BC₃²²⁺ as an irregular cluster: a lower bound from the local energy, built term by term

An electron moves around these fixed nuclei, with positions (x, y, z) in bohr:
  1: charge 5 at (−0.17, 0.44, −0.11)
  2: charge 6 at (0.25, −0.36, −0.09)
  3: charge 6 at (0.56, 0.19, 0.09)
  4: charge 6 at (−0.72, −0.07, 0.07)
E is the ground-state energy. In atomic units, without the constant repulsion between the nuclei, H = −∇²/2 + V, where V is the sum over the nuclei of −(charge)/(distance from the nucleus). Write Δ for ∇².
A variational calculation with many Gaussians gives E ≈ −40.54 (computed). The task is to prove a lower bound without a basis set.

Terms that are alike share a coefficient, and are written as sums:
  Σ is over all the nuclei
  Σ_A is over nucleus 1
  Σ_B is over nucleus 2
  Σ_C is over nucleus 3
  Σ_D is over nucleus 4
  Σ_K is over the pair (2, 3), 0.66 apart
  Σ_L is over the pair (1, 4), 0.77 apart
  Σ_M is over the pair (1, 3), 0.80 apart
  Σ_N is over the pair (1, 2), 0.90 apart
  Σ_O is over the pair (2, 4), 1.0 apart
Inside a sum, a is the electron's distance from the first nucleus and b from the second. So |∇a| = 1 and Δa = 2/a, and c = ∇a·∇b is the cosine of the angle between the directions to the two nuclei. Also r² = x² + y² + z².

The local energy of φ = exp(−S) is
  W = Hφ/φ = V + ΔS/2 − |∇S|²/2.
For any state ψ, integration by parts gives ⟨ψ|H − W|ψ⟩ = ∫|∇ψ − ψ∇φ/φ|²/2 ≥ 0, so E ≥ inf W (Barta's inequality). Here S must be finite inside the region. It may have cusps, but no kink across a surface, which would add a delta function to W. W is concave in the coefficients of S, so optimizing them is a convex problem with one constraint for each configuration, and only a few constraints are active. Adding a multiple of f to S changes W at the rate Δf/2 − ∇S·∇f. It can raise the best bound by at most its coefficient times the sum of these rates, weighted by the active constraints' Lagrange multipliers. Limits are for ε → 0⁺. Where W diverges, the constraint is that its leading coefficient is not negative, and the rates are those of that coefficient. The rates use the printed coefficients. Multipliers and optimized values are only computed. The multipliers add up to 1, apart from those where W diverges, and negligible ones are left out. “Proved” means that W ≥ the bound was verified for all configurations by interval arithmetic on boxes, with 1/r as a coordinate far away, and with each pole bounded through its coefficient. Proved bounds are rounded down, and the gaps and their percentages come from the bounds and E as printed.

Start with S = α Σ_A(a) + β Σ_B(a) + γ Σ_C(a) + δ Σ_D(a), a product of orbitals on all the nuclei. W's poles at the nuclei must not be negative, so α ≥ 5, β ≥ 6, γ ≥ 6 and δ ≥ 6. But far away all the ∇a are parallel, so |∇S|² tends to at least 529, and the best bound is only −529/2. S needs each cusp only near its own nucleus.

Each new term comes from a scan of simple ones, with additive constants sized from the variational calculation. Every candidate in turn is added, with all the coefficients roughly optimized, and one is picked by how close its bound comes to the computed E, with a penalty for a long formula. The other candidates shown are sampled afterwards, favouring those that gain, but leaving out any that beat it or nearly tie. Pairs of the candidates shown are tried too, though some may be skipped. A pair is kept only if it looks clearly better than those tried that include the term picked and have no tiny coefficient. The search also tries dropping a term that it added earlier. These tries are reported only when they are adopted.

Round 1. About 480 candidates are tried for a term ηf, including these:
  f = x²y²/(0.2 + r²)³, Δf = 2x²/(0.2 + r²)³ + 2y²/(0.2 + r²)³ − 66x²y²/(0.2 + r²)⁴ + 48r²x²y²/(0.2 + r²)⁵.
  f = ln(0.5 Σ_A(exp(−3a)) + Σ_B(exp(−3a)) + Σ_C(exp(−3a)) + Σ_D(exp(−3a))).
  f = y²/(0.05 + r²)², Δf = 2/(0.05 + r²)² − 28y²/(0.05 + r²)³ + 24r²y²/(0.05 + r²)⁴.
  f = Σ_N((a − b)²), Δf = Σ_N(12 − 4a/b − 4b/a − 4c).
  f = Σ_L(ln(0.2 + (a − b)²)), Δf = Σ_L(4(a − b)/(a(0.2 + (a − b)²)) − 4(a − b)/(b(0.2 + (a − b)²)) + 4(1 − c)/(0.2 + (a − b)²) + 8(a − b)²(c − 1)/(0.2 + (a − b)²)²).
  f = x/√(0.2 + r²), Δf = 3r²x/((0.2 + r²)²√(0.2 + r²)) − 5x/((0.2 + r²)√(0.2 + r²)).
  f = Σ_N(1/(0.2 + ab)), Δf = Σ_N(−2a/(b(0.2 + ab)²) − 2b/(a(0.2 + ab)²) − 2c/(0.2 + ab)² + 2a²/(0.2 + ab)³ + 2b²/(0.2 + ab)³ + 4abc/(0.2 + ab)³).
With all the coefficients optimized again:
  f | best η | bound
  x²y²/(0.2 + r²)³ | no gain (meaning under about 1% of what is left to gain)
  ln(0.5 Σ_A(exp(−3a)) + Σ_B(exp(−3a)) + Σ_C(exp(−3a)) + Σ_D(exp(−3a))) | −2.6 | −42.5
  y²/(0.05 + r²)² | no gain
  Σ_N((a − b)²) | −3.8 | −73.0
  Σ_L(ln(0.2 + (a − b)²)) | −1.6 | −149.0
  x/√(0.2 + r²) | no gain
  Σ_N(1/(0.2 + ab)) | −0.85 | −92.2
Keep ln(0.5 Σ_A(exp(−3a)) + Σ_B(exp(−3a)) + Σ_C(exp(−3a)) + Σ_D(exp(−3a))), so that S = α Σ_A(a) + β Σ_B(a) + γ Σ_C(a) + δ Σ_D(a) + η ln(0.5 Σ_A(exp(−3a)) + Σ_B(exp(−3a)) + Σ_C(exp(−3a)) + Σ_D(exp(−3a))).
With η = −2.6, δ = −0.06, γ = −0.3, β = −0.06 and α = 0.01, E ≥ −42.6 is proved, which leaves a gap of 2.1 to the computed E.
At the optimum, the active constraints are:
  (1) (0.2398, −0.3677, 0.0679), 0.16 from nucleus 2: multiplier 0.88
  (2) (−0.14, 0.523, −0.144), 0.095 from nucleus 1: multiplier 0.12

Round 2. About 480 candidates are tried for a term ζf, including these:
  f = ln(0.2 Σ_A(exp(−6a)) + Σ_B(exp(−6a)) + Σ_C(exp(−6a)) + Σ_D(exp(−6a))).
  f = ln(Σ_A(exp(−5a)) + 1.5 Σ_B(exp(−5a)) + Σ_C(exp(−5a)) + Σ_D(exp(−5a))).
  f = ln(Σ_A(exp(−5a)) + 0.5 Σ_B(exp(−5a)) + Σ_C(exp(−5a)) + Σ_D(exp(−5a))).
  f = 1/Σ(1/(1 + a)), for which, with m for the sum, ∇m = Σ((−1/(1 + a)²)∇a), Δm = Σ(2/(1 + a)³ − 2/(a(1 + a)²)) and Δf = 2|∇m|²/m³ − Δm/m².
With all the coefficients optimized again:
  f | rates at (1), (2) | weighted sum | best ζ | bound
  ln(0.2 Σ_A(exp(−6a)) + Σ_B(exp(−6a)) + Σ_C(exp(−6a)) + Σ_D(exp(−6a))) | −1.3, −18 | −3.3 | −0.21 | −41.94
  ln(Σ_A(exp(−5a)) + 1.5 Σ_B(exp(−5a)) + Σ_C(exp(−5a)) + Σ_D(exp(−5a))) | −0.93, −18 | −3.0 | −0.34 | −41.86
  ln(Σ_A(exp(−5a)) + 0.5 Σ_B(exp(−5a)) + Σ_C(exp(−5a)) + Σ_D(exp(−5a))) | 1.6, −18 | −0.75 | −0.089 | −42.53
  1/Σ(1/(1 + a)) | −0.048, 0.073 | −0.033 | −19 | −42.25
Keep ln(Σ_A(exp(−5a)) + 1.5 Σ_B(exp(−5a)) + Σ_C(exp(−5a)) + Σ_D(exp(−5a))), so that S = α Σ_A(a) + β Σ_B(a) + γ Σ_C(a) + δ Σ_D(a) + η ln(0.5 Σ_A(exp(−3a)) + Σ_B(exp(−3a)) + Σ_C(exp(−3a)) + Σ_D(exp(−3a))) + ζ ln(Σ_A(exp(−5a)) + 1.5 Σ_B(exp(−5a)) + Σ_C(exp(−5a)) + Σ_D(exp(−5a))).
With ζ = −0.34, η = −1.82, δ = 0.02, γ = 0, β = 0.06 and α = 0.06, E ≥ −41.89 is proved, which leaves a gap of 1.4.
At the optimum, the active constraints are:
  (1) (0.17, 0.04, 0.07), 0.42 from nucleus 3: multiplier 0.4
  (2) (0.2685, −0.44, 0.0214), 0.14 from nucleus 2: multiplier 0.36
  (3) (0.603, 0.202, 0.181), 0.10 from nucleus 3: multiplier 0.13
  (4) (0.26, −0.35, −0.24), 0.15 from nucleus 2: multiplier 0.11

Round 3. About 470 candidates are tried for a term κf, including these:
  f = ln(Σ(1/(1 + a)²)), for which, with m for the sum, ∇m = Σ((−2/(1 + a)³)∇a), Δm = Σ(6/(1 + a)⁴ − 4/(a(1 + a)³)) and Δf = Δm/m − |∇m|²/m².
  f = Σ_N(ln(0.05 + ab)), Δf = Σ_N(2a/(b(0.05 + ab)) + 2b/(a(0.05 + ab)) + 2c/(0.05 + ab) − a²/(0.05 + ab)² − b²/(0.05 + ab)² − 2abc/(0.05 + ab)²).
  f = Σ_M(ab/(0.1 + a + b)), Δf = Σ_M(2a/(b(0.1 + a + b)) + 2b/(a(0.1 + a + b)) + 2c/(0.1 + a + b) − 2a(2 + c)/(0.1 + a + b)² − 2b(2 + c)/(0.1 + a + b)² + 4ab(1 + c)/(0.1 + a + b)³).
  f = Σ_M(1/(a² + b²)), Δf = Σ_M(−12/(a² + b²)² + 8a²/(a² + b²)³ + 8b²/(a² + b²)³ + 16abc/(a² + b²)³).
  f = Σ_K(1/(a + b)), Δf = Σ_K(−2/(a(a + b)²) − 2/(b(a + b)²) + 4(1 + c)/(a + b)³).
  f = Σ_M((a − b)²/(a + b)²), Δf = Σ_M(4(a − b)/(a(a + b)²) − 4(a − b)/(b(a + b)²) + 4(1 − c)/(a + b)² − 4(a − b)²/(a(a + b)³) − 4(a − b)²/(b(a + b)³) + 12(1 + c)(a − b)²/(a + b)⁴).
With all the coefficients optimized again:
  f | rates at (1), (2), (3), (4) | weighted sum | best κ | bound
  ln(Σ(1/(1 + a)²)) | −0.93, 1.5, −0.12, 1.5 | 0.32 | 0.97 | −41.65
  Σ_N(ln(0.05 + ab)) | 2.7, −12, −9.6, −11 | −5.7 | −0.013 | −41.80
  Σ_M(ab/(0.1 + a + b)) | 0.32, −1.4, 1.6, −0.83 | −0.26 | no gain
  Σ_M(1/(a² + b²)) | −16, 6.8, 14, 4.4 | −1.6 | no gain
  Σ_K(1/(a + b)) | 0.34, 6.3, 6.7, 6.6 | 4.0 | 0.090 | −41.56
  Σ_M((a − b)²/(a + b)²) | 3.3, 0.15, −2.7, 0.68 | 1.1 | 0.028 | −41.85
Keep Σ_K(1/(a + b)), so that S = α Σ_A(a) + β Σ_B(a) + γ Σ_C(a) + δ Σ_D(a) + η ln(0.5 Σ_A(exp(−3a)) + Σ_B(exp(−3a)) + Σ_C(exp(−3a)) + Σ_D(exp(−3a))) + ζ ln(Σ_A(exp(−5a)) + 1.5 Σ_B(exp(−5a)) + Σ_C(exp(−5a)) + Σ_D(exp(−5a))) + κ Σ_K(1/(a + b)).
With κ = 0.09, ζ = −0.36, η = −1.8, δ = 0.04, γ = 0.1, β = 0.19 and α = 0.1, E ≥ −41.6 is proved, which leaves a gap of 1.1.

So far, S = 0.1 Σ_A(a) + 0.19 Σ_B(a) + 0.1 Σ_C(a) + 0.04 Σ_D(a) − 1.8 ln(0.5 Σ_A(exp(−3a)) + Σ_B(exp(−3a)) + Σ_C(exp(−3a)) + Σ_D(exp(−3a))) − 0.36 ln(Σ_A(exp(−5a)) + 1.5 Σ_B(exp(−5a)) + Σ_C(exp(−5a)) + Σ_D(exp(−5a))) + 0.09 Σ_K(1/(a + b))
gives E ≥ −41.6. The gap is 2.6% of the binding energy, −E.

The search went further. Those steps are left out, as each gained little or was not proved, but they did lead to a better bound. The best one proved is E ≥ −41.35, which leaves a gap of 0.81, and comes from
  S = 0.11 Σ_A(a) + 0.21 Σ_B(a) + 0.23 Σ_C(a) + 0.1 Σ_D(a) − 1.49 ln(0.5 Σ_A(exp(−3a)) + Σ_B(exp(−3a)) + Σ_C(exp(−3a)) + Σ_D(exp(−3a))) − 0.88 ln(Σ_A(exp(−5a)) + 1.5 Σ_B(exp(−5a)) + Σ_C(exp(−5a)) + Σ_D(exp(−5a))) + 0.1 Σ_K(1/(a + b)) + 0.3 ln(Σ_A(exp(−6a)) + Σ_B(exp(−6a)) + 0.5 Σ_C(exp(−6a)) + Σ_D(exp(−6a))) + 0.1 Σ_O(1/(a + b)).